Exact dimer ground states of a spin-½ chain with two dimers per cell

Each cell n ∈ ℤ has spins aₙ, bₙ, cₙ and dₙ of length ½ (ħ = 1), in that order. With Tₙ = aₙ + bₙ and Uₙ = cₙ + dₙ,

H = D + λV, D = Σₙ [0.5 Tₙ² + Uₙ²], V = Σₙ [dₙ·Tₙ₊₁ + cₙ·Tₙ].

Singlets on these dimers have energy 0. Bracket the range −λ₋ ≤ λ ≤ λ₊ in which no state is lower.

Bounds are rounded outwards (lower ones down, upper ones up). Percentages come from the printed bounds.

If C is a spin, or a sum of spins, outside a dimer of total spin T, and has length at most ℓ, then −r T²/2 ≤ C·T ≤ ℓ T²/2, with r = 1 for ℓ = ½ and ℓ + 1 otherwise, the triplet being the worst case. H ≥ 0 as long as each dimer's term in D pays for its terms in λV.

For λ > 0, the terms of V, grouped by dimer, obey (dₙ₋₁ + cₙ)·Tₙ ≥ −2 Tₙ²/2, so λ₊ ≥ 1/2. H is also the sum of the translates of

0.5 T₂² + 0.5 U₁² + 0.5 U₂² + λ[d₁·T₂ + c₂·T₂],

which on c₁…d₂ first turns negative at |λ| = 1.2000 for total spin 0, 1.0307 for 1 and 2.7122 for 2 (and no sooner for any other), so λ₊ ≥ 1.03.

Any state with ⟨λV⟩ < 0 wins once |λ| > ⟨D⟩/|⟨V⟩|. Trial states that gained little or nothing are left out. As a product state that repeats every cell, couple b₁ with c₁ to a singlet, so that ⟨b₁·c₁⟩ = −3/4; likewise d₁ with a₂. Per cell this has ⟨D⟩ = 9/4 and ⟨V⟩ = −3/2, so λ₊ ≤ 3/2. The best state of a finite run, with singlets elsewhere, gives λ₊ ≤ 1.3820 on c₁…d₂ (total spin 1), 1.3311 on a₁…d₂ (0) and 1.1849 on c₁…d₃ (0). Matrix-product states of bond dimension χ give λ₊ ≤ 1.9533/1.7941 ≤ 1.0888 (χ = 4) and 1.7569/1.6441 ≤ 1.0687 (χ = 8). Sharing each term among its copies in a cluster, equally or optimally, gives these lower bounds on λ₊:

best cluster tried of each length | equal shares | optimized | short of 1.0687 by | time
c₁…c₂ | 0.829 | 0.829 | 22% | 0.02 s
c₁…d₂ | 1.030 | 1.030 | 3.6% | 0.03 s
b₁…d₂ | 1.030 | 1.030 | 3.6% | 0.03 s
b₁…a₃ | 1.030 | 1.030 | 3.6% | 0.04 s
c₁…c₃ | 0.829 | 1.045 | 2.2% | 0.1 s
a₁…b₃ | 1.039 | 1.0590 | 0.91% | 0.2 s
a₁…c₃ | 0.771 | 1.0592 | 0.89% | 0.8 s
a₁…d₃ | 0.940 | 1.0620 | 0.63% | 4 s

So 1.062 ≤ λ₊ ≤ 1.0687. The lower bound comes from the row a₁…d₃, and the upper from the state with χ = 8, by separate certificates that are not printed.

For λ < 0, the terms of −V, grouped by dimer, obey −(dₙ₋₁ + cₙ)·Tₙ ≥ −Tₙ²/2, so λ₋ ≥ 1. H is also the sum of the translates of

0.5 T₂² + 0.5 U₁² + 0.5 U₂² + λ[d₁·T₂ + c₂·T₂],

which on c₁…d₂ first turns negative at |λ| = 1.5234 for total spin 1, 2.2122 for 2 and 3.0000 for 3 (and no sooner for any other), so λ₋ ≥ 1.523.

As a product state that repeats every two cells, point a₁, b₁, c₁, d₂ up and d₁, a₂, b₂, c₂ down. Per cell this has ⟨D⟩ = 2 and ⟨V⟩ = 1, so λ₋ ≤ 2. Finite runs give λ₋ ≤ 15/8 on c₁…d₂ (total spin 1) and 1.6915 on c₁…d₃ (0). Matrix-product states give λ₋ ≤ 1.47216/0.90173 ≤ 1.6326 (χ = 4), 1.40279/0.87094 ≤ 1.6107 (χ = 8) and 1.39580/0.86943 ≤ 1.6055 (χ = 16). Clusters give these lower bounds on λ₋:

best cluster tried of each length | equal shares | optimized | short of 1.6055 by | time
c₁…c₂ | 1.3899 | 1.3899 | 13% | 0.02 s
c₁…d₂ | 1.523 | 1.523 | 5.1% | 0.02 s
b₁…d₂ | 1.523 | 1.523 | 5.1% | 0.03 s
b₁…a₃ | 1.523 | 1.523 | 5.1% | 0.04 s
c₁…c₃ | 1.3899 | 1.540 | 4.1% | 0.08 s
a₁…b₃ | 1.440 | 1.578 | 1.7% | 0.2 s
a₁…c₃ | 1.2359 | 1.580 | 1.6% | 0.9 s
a₁…d₃ | 1.347 | 1.583 | 1.4% | 4 s

So 1.583 ≤ λ₋ ≤ 1.6055. The lower bound comes from the row a₁…d₃, and the upper from the state with χ = 16, by separate certificates that are not printed.